Sturmian bounds for HeH₄⁵⁺ as an evenly spaced chain

Nuclei 1–5, of charges 1, 1, 1, 1, 2, are fixed on the z axis at 0, 0.8, 1.6, 2.4 and 3.2. An electron in ℝ³, at distances r₁, …, r₅ from them, has H = −½Δ − 1/r₁ − 1/r₂ − 1/r₃ − 1/r₄ − 2/r₅ in atomic units. We enclose its ground energy E.

Bounds are rounded outwards (lower ones down, upper ones up), and the ratios Mv/v up for E's lower bound and down for its upper one. Gaps and percentages of −E come from the printed bounds.

The point group is C∞v, and no two sites are equivalent. The table gives the distances Rᵢⱼ, the potential of the other charges Zⱼ, and ⟨H⟩ (rounded up) in each nucleus's own 1s orbital. Distances, overlaps and matrices are shown rounded, but used unrounded.
site | to 1 | to 2 | to 3 | to 4 | to 5 | Σ Zⱼ/Rᵢⱼ | 1s energy
1 | 0 | 0.8 | 1.6 | 2.4 | 3.2 | 2.92 | −2.88
2 | 0.8 | 0 | 0.8 | 1.6 | 2.4 | 3.96 | −3.46
3 | 1.6 | 0.8 | 0 | 0.8 | 1.6 | 4.38 | −3.76
4 | 2.4 | 1.6 | 0.8 | 0 | 0.8 | 4.79 | −3.85
5 | 3.2 | 2.4 | 1.6 | 0.8 | 0 | 2.60 | −4.46
Site 5 gives E ≤ −4.46, and merging all 6 units of charge gives E ≥ −18.

In the inner product of −½Δ + k²/2, k/rᵢ = Σₙ Pᵢₙ/n, where Pᵢₙ projects on the n² Sturmians of shell n about site i (hydrogen orbitals, all with exponent k). So H ≥ −k²/2 exactly when K = Σ ZᵢPᵢₙ/n is at most k (Birman–Schwinger). Past shell N, replacing 1/n by 1/(N+1) raises K and gives a lower bound on E, while replacing it by 0 gives an upper bound. As Σₙ Pᵢₙ = 1, either leaves a finite matrix.

For N = 1, K ≤ 3 + ½Σ ZᵢPᵢ₁, and that sum's nonzero eigenvalues are those of Mᵢⱼ = S(Rᵢⱼ)Zⱼ, with the overlap S(R) = (1+kR)e^(−kR). For a positive v, the top one lies between the least and greatest (Mv)ᵢ/vᵢ (Collatz–Wielandt). At k = 4.1, S(0.8) = 0.161, S(1.6) = 0.011, S(2.4) = 0.00058 and the rest are under 0.0005. Here are M and a v:
M | 1 | 2 | 3 | 4 | 5 | v | Mv/v
1 | 1 | 0.161 | 0.011 | 0.001 | <0.001 | 1 | 1.173
2 | 0.161 | 1 | 0.161 | 0.011 | 0.001 | 1 | 1.334
3 | 0.011 | 0.161 | 1 | 0.161 | 0.021 | 1 | 1.355
4 | 0.001 | 0.011 | 0.161 | 1 | 0.322 | 1 | 1.495
5 | <0.001 | 0.001 | 0.011 | 0.161 | 2 | 1 | 2.173
So K ≤ 3 + 2.173/2 ≤ 4.1, and E ≥ −8.405.
For the upper bound, K ≥ Σ ZᵢPᵢ₁. At k = 2.35, S(0.8) = 0.439, S(1.6) = 0.111, S(2.4) = 0.024 and S(3.2) = 0.0046. Here are M and a v:
M | 1 | 2 | 3 | 4 | 5 | v | Mv/v
1 | 1 | 0.439 | 0.111 | 0.024 | 0.009 | 1 | 2.570
2 | 0.439 | 1 | 0.439 | 0.111 | 0.047 | 2 | 2.698
3 | 0.111 | 0.439 | 1 | 0.439 | 0.222 | 4 | 2.515
4 | 0.024 | 0.111 | 0.439 | 1 | 0.879 | 7 | 2.416
5 | 0.005 | 0.024 | 0.111 | 0.439 | 2 | 9 | 2.396
So K reaches 2.396 ≥ 2.35, and E ≤ −2.76125.

More shells, with k tuned, give these bounds in interval arithmetic. Only functions invariant under C∞v are needed, as the ground state is positive.
N | functions | tail 6/(N+1) | lower | upper | gap/(−E) | time
1 | 5 | 3 | −8.12 | −2.87 | 107% | 20 ms
2 | 15 | 2 | −6.03 | −3.66 | 48% | 10 ms
3 | 30 | 3/2 | −5.37 | −4.24 | 23% | 20 ms
4 | 50 | 6/5 | −5.12 | −4.53 | 12% | 20 ms
6 | 105 | 6/7 | −4.98 | −4.79 | 3.9% | 30 ms
8 | 180 | 2/3 | −4.939 | −4.861 | 1.6% | 40 ms
12 | 390 | 6/13 | −4.921 | −4.896 | 0.51% | 0.1 s
16 | 680 | 6/17 | −4.917 | −4.905 | 0.24% | 0.3 s
20 | 1050 | 2/7 | −4.9143 | −4.9081 | 0.13% | 0.8 s
From N = 12 to 20 the gap falls like N^−2.7. The upper bound passes site 5's −4.46 by N = 4. An uncertified Ritz calculation in 224 Gaussians gives −4.9118.

A cut only misprices the weight beyond it. Here, uncertified, are the N = 20 trial state's weights ⟨Pᵢₙ⟩ in percent, the Gaussians' ⟨1/rᵢ⟩ = −∂E/∂Zᵢ, and the same derivative of the N = 2 lower bound.
site | n=1 | 2 | 3 | 4 | 5 | 6 | 7 | n>7 | ⟨1/rᵢ⟩ | at N=2
1 | 0.5 | 2.3 | 7.1 | 14.4 | 20.4 | 19.2 | 11.7 | 24.4 | 0.412 | 1.02
2 | 4.3 | 10.4 | 19.8 | 23.3 | 17.7 | 8.4 | 4.7 | 11.4 | 0.625 | 1.03
3 | 19.9 | 26.0 | 27.6 | 12.7 | 5.3 | 2.5 | 1.4 | 4.6 | 1.04 | 1.11
4 | 50.9 | 31.7 | 12.3 | 1.0 | 1.7 | 0.7 | 0.4 | 1.3 | 1.57 | 1.65
5 | 55.4 | 24.7 | 12.3 | 4.5 | 1.6 | 0.6 | 0.3 | 0.6 | 1.62 | 2.91
So ⟨−½Δ⟩ ≈ −4.912 + 0.412 + 0.625 + 1.04 + 1.57 + 2×1.62 ≈ 2.0. Cutting only some sites from 16 shells to 2 drops the lower bound from −4.917 to −5.302 for {1} (7.8% of −E), −5.171 for {2} (5.2%), −5.017 for {3} (2.0%), −4.981 for {5} (1.3%) and −4.939 for {4} (0.45%).

Taking one nucleus away, with the others fixed, releases its repulsion less the rise in E:
removed | N | new E | repulsion lost | net energy released
1 | 16 | [−4.5229, −4.5159] | [2.9166, 2.9167] | [2.518, 2.532]
2 | 16 | [−4.362, −4.350] | [3.9583, 3.9584] | [3.394, 3.413]
3 | 16 | [−4.050, −4.034] | 4.375 | [3.494, 3.517]
4 | 16 | [−3.5686, −3.5593] | [4.7916, 4.7917] | [3.436, 3.453]
5 | 16 | [−3.2524, −3.2510] | [5.2083, 5.2084] | [3.5450, 3.5527]
Losing nucleus 5 provably releases most among these.